Forces and potentials from energy bounds for ¹Σ⁺ and ³Σ⁺ in LiH₂³⁺ (line with spacings R and 5R/4, R = 1.25 bohr)

Two electrons move in the continuum around fixed nuclei: Li, H(1) and H(2) lie on a line in that order, with spacings R and 5R/4, where R = 1.25. In atomic units Ĥ = h₁ + h₂ + 1/r₁₂, with h = −∇²/2 − 3/r_Li − 1/r_H(1) − 1/r_H(2). Energies omit the nuclear repulsion, 3/1.25 + 1/1.5625 + 3/2.8125 ≈ 4.107. The point group is C∞v, of whose rotations about the z axis only multiples of 45° are used to sort the states. In each of the sectors ¹Σ⁺ (totally symmetric) and ³Σ⁺, the levels are E₀ ≤ E₁ ≤ …, with each multiplet counted once. What does an enclosure of E₀ prove about the exact state?

Bounds are rounded outwards (lower ones and ρ down, upper ones up), and the factor 2λ + 2c − s is rounded up. Relative widths come from the printed numbers.

Certified lower bounds on the levels of h include −5.677 (1σ), −2.876 (2σ), −1.895 (3σ) and −1.795 (4σ). Their sums bound the levels of Ĥ, as the repulsion is positive. Bazley's projection, 1/r₁₂ ≥ (Q r₁₂ Q)⁻¹ with Q spanned by the pairs of 37 orbitals, restores part of it:

sector | some low configurations without repulsion | Bazley's E₀ ≥ | Bazley's E₁ ≥
¹Σ⁺ | (1σ)² −11.354, 1σ 2σ −8.553, 1σ 3σ −7.572 | −9.787 | −7.814
³Σ⁺ | 1σ 2σ −8.553, 1σ 3σ −7.572, 1σ 4σ −7.472 | −7.906 | −7.073

A normalized ψ of K correlated Gaussians has λ = ⟨Ĥ⟩ and r = (Ĥ − λ)ψ. Even with half its kinetic energy, h is certified to stay above −11. So with T the electrons' kinetic energy and any s > 0, Ĥ + c ≥ (T + s)/2 for c = 22 + s/2. Given ρ ≤ E₁ and μ ≥ ⟨r|(Ĥ + c)⁻¹|r⟩, the weighted Temple inequality bounds λ − E₀ by ε = μ(ρ + c)/(ρ − λ). Where Bazley's bound on E₀ is closer, ε is the distance to that. The part χ of ψ orthogonal to the exact state lies above ρ and has ⟨χ|Ĥ − E₀|χ⟩ ≤ ε, so ‖χ‖² ≤ b = ε/(ρ − λ) and ⟨χ|T|χ⟩ ≤ τ = 2ε + (2λ + 2c − s)b. By hydrogen's inequality ⟨χ|1/r|χ⟩ ≤ ‖χ‖‖∇χ‖, its 1/r₁₂ is at most √(bτ), and its Σ1/r over both electrons twice that. For an operator A ≥ 0, √⟨A⟩ obeys the triangle inequality, so the exact mean lies between the two values (√⟨ψ|A|ψ⟩ ± √⟨χ|A|χ⟩)², once the larger is divided by 1 − b. Each step is rounded outwards, with μ covering the rounding of λ, and each ± has one more unit in its last digit for the rounding of the root before it.

¹Σ⁺ has ρ = −7.814, s = 5 and c = 24.5. Some smaller bases give:

K | λ | μ | ε | b | τ | √(T in ψ) ± √τ | exact T
32 | −9.64881 | 0.000765 | 0.00696 | 0.00380 | 0.108 | 2.681 ± 0.330 | [5.5, 9.2]
64 | −9.649087 | 6.86×10⁻⁵ | 0.000624 | 0.000341 | 0.00968 | 2.6811 ± 0.0985 | [6.6, 7.8]
128 | −9.6491119 | 4.48×10⁻⁶ | 0.0000408 | 2.23×10⁻⁵ | 0.000633 | 2.6811 ± 0.0253 | [7.05, 7.33]

At K = 256 (26 s), λ = −9.64911328 and μ = 6.85×10⁻⁷. Rounding up, ε = 0.00000623, b = 0.00000623/1.83511328 = 3.40×10⁻⁶, τ = 2·0.00000623 + 24.71·3.40×10⁻⁶ = 9.65×10⁻⁵ and √(bτ) = 1.82×10⁻⁵.

A | mean in ψ | its root ± √(bound in χ) | exact mean | relative width
T | 7.188364 | 2.68111 ± 0.00984 | [7.13, 7.25] | 1.7%
1/r₁₂ | 1.542583 | 1.24201 ± 0.00428 | [1.531, 1.554] | 1.5%
Σ1/r_Li | 5.305204 | 2.30330 ± 0.00605 | [5.277, 5.334] | 1.1%
Σ1/r_H(1) | 1.726978 | 1.31415 ± 0.00605 | [1.711, 1.743] | 1.9%
Σ1/r_H(2) | 0.737471 | 0.85876 ± 0.00605 | [0.727, 0.748] | 2.8%

³Σ⁺ has ρ = −7.073, s = 5 and c = 24.5. Some smaller bases give:

K | λ | μ | ε | b | τ | √(T in ψ) ± √τ | exact T
32 | −7.8936 | 0.00346 | 0.0124 | 0.0152 | 0.454 | 2.413 ± 0.675 | [3.0, 9.7]
64 | −7.89505 | 0.000360 | 0.00764 | 0.00930 | 0.278 | 2.413 ± 0.529 | [3.5, 8.8]
128 | −7.895184 | 3.21×10⁻⁵ | 0.000681 | 0.000829 | 0.0248 | 2.413 ± 0.159 | [5.0, 6.7]

At K = 256 (26 s), λ = −7.8951949 and μ = 3.66×10⁻⁶. Rounding up, ε = 0.0000776, b = 0.0000776/0.8221949 = 9.44×10⁻⁵, τ = 2·0.0000776 + 28.21·9.44×10⁻⁵ = 0.00282 and √(bτ) = 0.000516.

A | mean in ψ | its root ± √(bound in χ) | exact mean | relative width
T | 5.82461 | 2.4134 ± 0.0533 | [5.57, 6.09] | 8.9%
1/r₁₂ | 0.60860 | 0.7801 ± 0.0229 | [0.573, 0.645] | 12%
Σ1/r_Li | 3.68751 | 1.9203 ± 0.0323 | [3.56, 3.82] | 7.1%
Σ1/r_H(1) | 2.11407 | 1.4540 ± 0.0323 | [2.02, 2.21] | 9.0%
Σ1/r_H(2) | 1.15179 | 1.0732 ± 0.0323 | [1.08, 1.23] | 13%

The total energy E is E₀ ∈ [λ − ε, λ] plus the centres' own [4.1066, 4.1067]. The virial theorem gives the force on a uniform stretch, −R dE/dR = E + ⟨T⟩:

state | E | E + ⟨T⟩ | dE/dR | the frame tends to
¹Σ⁺ | [−5.5426, −5.5424] | [1.5874, 1.7076] | [−1.367, −1.269] | expand
³Σ⁺ | [−3.7887, −3.7884] | [1.7813, 2.3016] | [−1.85, −1.42] | expand

The exact means are ordered as follows.
T: ³Σ⁺ < ¹Σ⁺
1/r₁₂: ³Σ⁺ < ¹Σ⁺
Σ1/r_Li: ³Σ⁺ < ¹Σ⁺
Σ1/r_H(1): ¹Σ⁺ < ³Σ⁺
Σ1/r_H(2): ¹Σ⁺ < ³Σ⁺